Sturmian bounds for H₄³⁺ as a piece of the body-centred cubic lattice

Nuclei 1–4, each of charge 1, are fixed at (0,1,0), (1,0,1), (2,1,0) and (3,2,1), in units of 3/√3. An electron in ℝ³, at distances r₁, …, r₄ from them, has H = −½Δ − 1/r₁ − 1/r₂ − 1/r₃ − 1/r₄ in atomic units. We enclose its ground energy E.

Bounds are rounded outwards (lower ones down, upper ones up), and the ratios Mv/v up for E's lower bound and down for its upper one. Gaps and percentages of −E come from the printed bounds.

The point group is C₁, and no two sites are equivalent. The table gives the distances Rᵢⱼ, the potential of the other charges Zⱼ, and ⟨H⟩ (rounded up) in each nucleus's own 1s orbital. Distances, overlaps and matrices are shown rounded, but used unrounded.
site | to 1 | to 2 | to 3 | to 4 | Σ Zⱼ/Rᵢⱼ | 1s energy
1 | 0 | 3 | 3.46 | 5.74 | 0.796 | −1.29
2 | 3 | 0 | 3 | 4.90 | 0.871 | −1.36
3 | 3.46 | 3 | 0 | 3 | 0.955 | −1.44
4 | 5.74 | 4.90 | 3 | 0 | 0.712 | −1.20
Site 3 gives E ≤ −1.44, and merging all 4 units of charge gives E ≥ −8.

In the inner product of −½Δ + k²/2, k/rᵢ = Σₙ Pᵢₙ/n, where Pᵢₙ projects on the n² Sturmians of shell n about site i (hydrogen orbitals, all with exponent k). So H ≥ −k²/2 exactly when K = Σ ZᵢPᵢₙ/n is at most k (Birman–Schwinger). Past shell N, replacing 1/n by 1/(N+1) raises K and gives a lower bound on E, while replacing it by 0 gives an upper bound. As Σₙ Pᵢₙ = 1, either leaves a finite matrix.

For N = 1, K ≤ 2 + ½Σ ZᵢPᵢ₁, and that sum's nonzero eigenvalues are those of Mᵢⱼ = S(Rᵢⱼ)Zⱼ, with the overlap S(R) = (1+kR)e^(−kR). For a positive v, the top one lies between the least and greatest (Mv)ᵢ/vᵢ (Collatz–Wielandt). At k = 2.55, S(3) = 0.0041, S(3.46) = 0.0014 and the rest are under 0.0005. With v = 1 the greatest ratio is 1.010. So K ≤ 2 + 1.010/2 ≤ 2.55, and E ≥ −3.25125.
For the upper bound, K ≥ Σ ZᵢPᵢ₁. At k = 1.22, S(3) = 0.120, S(3.46) = 0.076, S(4.90) = 0.018 and S(5.74) = 0.0072. Here are M and a v:
M | 1 | 2 | 3 | 4 | v | Mv/v
1 | 1 | 0.120 | 0.076 | 0.007 | 4 | 1.250
2 | 0.120 | 1 | 0.120 | 0.018 | 5 | 1.226
3 | 0.076 | 0.120 | 1 | 0.120 | 5 | 1.252
4 | 0.007 | 0.018 | 0.120 | 1 | 3 | 1.239
So K reaches 1.226 ≥ 1.22, and E ≤ −0.7442.

More shells, with k tuned, give these bounds in interval arithmetic.
N | functions | tail 4/(N+1) | lower | upper | gap/(−E) | time
1 | 4 | 2 | −3.14 | −0.76 | 155% | 20 ms
2 | 20 | 4/3 | −2.06 | −1.00 | 69% | 20 ms
3 | 56 | 1 | −1.70 | −1.26 | 29% | 30 ms
4 | 120 | 4/5 | −1.61 | −1.42 | 12% | 50 ms
6 | 364 | 4/7 | −1.559 | −1.515 | 2.9% | 0.2 s
8 | 816 | 4/9 | −1.549 | −1.529 | 1.3% | 1.0 s
10 | 1540 | 4/11 | −1.546 | −1.534 | 0.78% | 4.5 s
From N = 6 to 10 the gap falls like N^−2.5. The upper bound passes site 3's −1.44 by N = 6. An uncertified Ritz calculation in 208 Gaussians gives −1.541.

A cut only misprices the weight beyond it. Here, uncertified, are the N = 10 trial state's weights ⟨Pᵢₙ⟩ in percent, the Gaussians' ⟨1/rᵢ⟩ = −∂E/∂Zᵢ, and the same derivative of the N = 2 lower bound.
site | n=1 | 2 | 3 | 4 | 5 | 6 | n>6 | ⟨1/rᵢ⟩ | at N=2
1 | 9.7 | 14.8 | 26.5 | 26.9 | 11.2 | 3.7 | 7.2 | 0.411 | 0.895
2 | 22.6 | 22.7 | 25.4 | 17.0 | 5.5 | 2.5 | 4.3 | 0.553 | 1.07
3 | 42.6 | 25.4 | 16.5 | 9.6 | 2.3 | 1.1 | 2.5 | 0.726 | 1.10
4 | 2.8 | 6.6 | 18.3 | 29.2 | 22.4 | 9.4 | 11.3 | 0.301 | 0.750
So ⟨−½Δ⟩ ≈ −1.541 + 0.411 + 0.553 + 0.726 + 0.301 ≈ 0.45. Cutting only some sites from 8 shells to 2 drops the lower bound from −1.549 to −1.699 for {4} (9.8% of −E), −1.653 for {1} (6.8%), −1.618 for {2} (4.5%) and −1.592 for {3} (2.8%).

Changing the charge of {4}, at N = 8:
charge | E
0.25 | [−1.351, −1.336]
0.5 | [−1.413, −1.396]
0.75 | [−1.478, −1.460]
1 | [−1.549, −1.529]
1.25 | [−1.646, −1.614]
1.5 | [−1.93, −1.78]
E is concave in it, with slope −⟨1/r₄⟩. So the chords from 1 to 0.25 and 1.25 prove 0.23 ≤ ⟨1/r₄⟩ ≤ 0.468.